Blume–Capel model on the kagome lattice, with J₁, J₂ and D

The infinite kagome lattice consists of the integer points (x, y) with x and y not both even, with metric R² = x² + xy + y². Each site has a spin S = 0 or ±1, and H = Σ J SᵢSⱼ + Σ D Sᵢ², counting each pair once, with couplings labelled by symmetry class.

class | R² | example | pairs per site
1 | 1 | (1,0) to (0,1) | 2
2 | 3 | (−1,0) to (0,1) | 2

Bound the ground-state energy per site, E₀, for (J₁, J₂, D) = (−5, 3, 2), (2, −1, 3), (4, 1, 5) and (3, 1, −1).

With spatial averages Q = ⟨S²⟩ and C = ⟨SᵢSⱼ⟩, the energy per site is E = 2J₁C₁ + 2J₂C₂ + DQ. An inequality that holds in every state of a small cluster can be averaged over all the cluster's symmetry images. That makes it a linear constraint on these moments in any configuration, periodic or not. Below, a, b, c, … are the values on a cluster's sites, in order, and brackets give the classes of their pairs. Each step adds a constraint that the last optimum violates, and minimizes E again. The steps were picked from a wider search, with the final certificate known.

For (−5, 3, 2), E = 2Q − 10C₁ + 6C₂. Term by term, E ≥ −16 at the moments (Q, C₁, C₂) = (0, 1, −1).
On the pair a (1,0), b (0,1) [in class 1], the integer N = a−b has ⟨N⟩ = 0 and ⟨N²⟩ = 2Q − 2C₁, so N(N−1) ≥ 0 gives L₁ = Q − C₁ ≥ 0. It was −1 at the last optimum; now linear programming gives E ≥ −14 at (1, 1, −1).
On the triangle a (1,0), b (−1,1), c (0,1) [ac, bc in class 1; ab in 2], (2c−a−b)(2c−a−b−1) ≥ 0 gives L₂ = 3Q − 4C₁ + C₂ ≥ 0. It was −2; now E ≥ −9 at (1, 1/2, −1).
On the sites of L₂, ab − ac − bc ≥ −1 in all 3³ states, so L₃ = 1 − 2C₁ + C₂ ≥ 0. It was −1; now E ≥ −16/3 at (1/3, 0, −1).
On (−1,0), (0,1) [in class 2], a² + b² + 2ab ≥ 0 in all 3² states, so L₄ = Q + C₂ ≥ 0. It was −2/3; now E ≥ −9/2 at (1/2, 1/4, −1/2).
On (1,−1), (−1,0), (0,1) [all pairs in class 2], a² + b² + c² + 2ab + 2ac + 2bc ≥ 0 in all 3³ states, so L₅ = Q + 2C₂ ≥ 0. It was −1/2; now E ≥ −29/7 at (4/7, 5/14, −2/7).
On the sites of L₂, a² + b² + 2c² + 2ab − 3ac − 3bc ≥ 0 in all 3³ states, so L₆ = 2Q − 3C₁ + C₂ ≥ 0. It was −3/14; now E ≥ −4 at (2/3, 1/3, −1/3).
The certificate is E + 4 = 4L₃ + (2/3)L₅ + (2/3)L₆, in which no term is negative. From above, a search of periodic cells suggests S = −1 where y ≡ 1 mod 4; S = +1 for 3; otherwise S = 0 (6-site cell). Per cell SᵢSⱼ sums to 4 over 12 and −4 over 12 pairs, which matches the optimum, so E₀ = −4.
Relative to the ordering energy (a uniformly random configuration’s energy minus this one’s), 4/3 + 4 = 16/3, the gap went 225%, 188%, 94%, 25%, 9.4%, 2.7%, 0, and dropping one constraint reopens it to 38% (L₃), 7.5% (L₅) or 2.7% (L₆). For general couplings the multipliers are (2J₂ − 2J₁ − 2D)/3 on L₃, (4J₁ + 8J₂ + D)/9 on L₅ and (4D − 2J₁ − 4J₂)/9 on L₆. Varying J₂ alone, the proof holds for 9/4 ≤ J₂ ≤ 9/2. Below 9/4 the structure is beaten by S = −1 everywhere, with moments (1, 1, 1).

For (2, −1, 3), E = 3Q + 4C₁ − 2C₂. With L₁ to L₆, E ≥ −6 at (0, −1, 1).
On the sites of L₄, (b−a)(b−a−1) ≥ 0 gives L₇ = Q − C₂ ≥ 0. It was −1; now E ≥ −4 at (0, −1, 0).
On the sites of L₁, a² + b² + 2ab ≥ 0 in all 3² states, so L₈ = Q + C₁ ≥ 0. It was −1; now E ≥ −3 at (1, −1, 1).
On (1,0), (0,1), (1,1) [all pairs in class 1], a² + b² + c² + 2ab + 2ac + 2bc ≥ 0 in all 3³ states, so L₉ = Q + 2C₁ ≥ 0. It was −1; now E ≥ −1 at (1, −1/2, 1).
On the sites of L₉, ab + ac + bc ≥ −1 in all 3³ states, so L₁₀ = 1 + 3C₁ ≥ 0. It was −1/2; now E ≥ −2/3 at (2/3, −1/3, 2/3).
The certificate is E + 2/3 = 2L₇ + L₉ + (2/3)L₁₀. Take S = −1 where x − y ≡ 0 mod 3; S = +1 for 1; otherwise S = 0 (9-site √3×√3 cell). Per cell SᵢSⱼ sums to −6 over 18 and 12 over 18 pairs, which matches the optimum, so E₀ = −2/3.
Relative to the ordering energy, 2 + 2/3 = 8/3, the gap went 200%, 125%, 88%, 13%, 0, and dropping one constraint reopens it to 50% (L₇), 13% (L₉) or 13% (L₁₀). As C₂ = 2/3 − L₇ + L₉ − (2/3)L₁₀, any configuration within ε of E₀ has 2/3 − ε ≤ C₂ ≤ 2/3 + ε.

For (4, 1, 5), E = 5Q + 8C₁ + 2C₂. With L₁ to L₁₀, E ≥ 0 at (0, 0, 0).
The certificate is E = L₅ + 4L₉. Take S = −1 at (1,1); S = +1 at (1,0); otherwise S = 0, with periods (2,0), (0,2) (3-site cell). Per cell SᵢSⱼ sums to −2 over 6 and −2 over 6 pairs, and the moments are (2/3, −1/3, −1/3), so E₀ = 0.
Relative to the ordering energy, 10/3, dropping one constraint reopens the gap to 20% (L₅) or 40% (L₉).

For (3, 1, −1), E = −Q + 6C₁ + 2C₂. With L₁ to L₁₀, E ≥ −4 at (1, −1/3, −1/2).
On the sites of L₅, ab + ac + bc ≥ −1 in all 3³ states, so L₁₁ = 1 + 3C₂ ≥ 0. It was −1/2; now E ≥ −11/3 at (1, −1/3, −1/3).
The certificate is E + 11/3 = 2L₁₀ + (2/3)L₁₁ + (1 − Q). Take S = −1 where x + y ≡ 0 mod 2; otherwise S = +1 (3-site cell). Per cell SᵢSⱼ sums to −2 over 6 and −2 over 6 pairs, which matches the optimum, so E₀ = −11/3.
Relative to the ordering energy, −2/3 + 11/3 = 3, the gap went 11%, 0, and dropping one constraint reopens it to 33% (L₁₀) or 11% (L₁₁). In this structure (0,1) and its periodic copies can each change at no cost, and no two share a term, so the residual entropy is at least (1/3) ln 2 per site.

The searches whose results were kept took 0.2 s.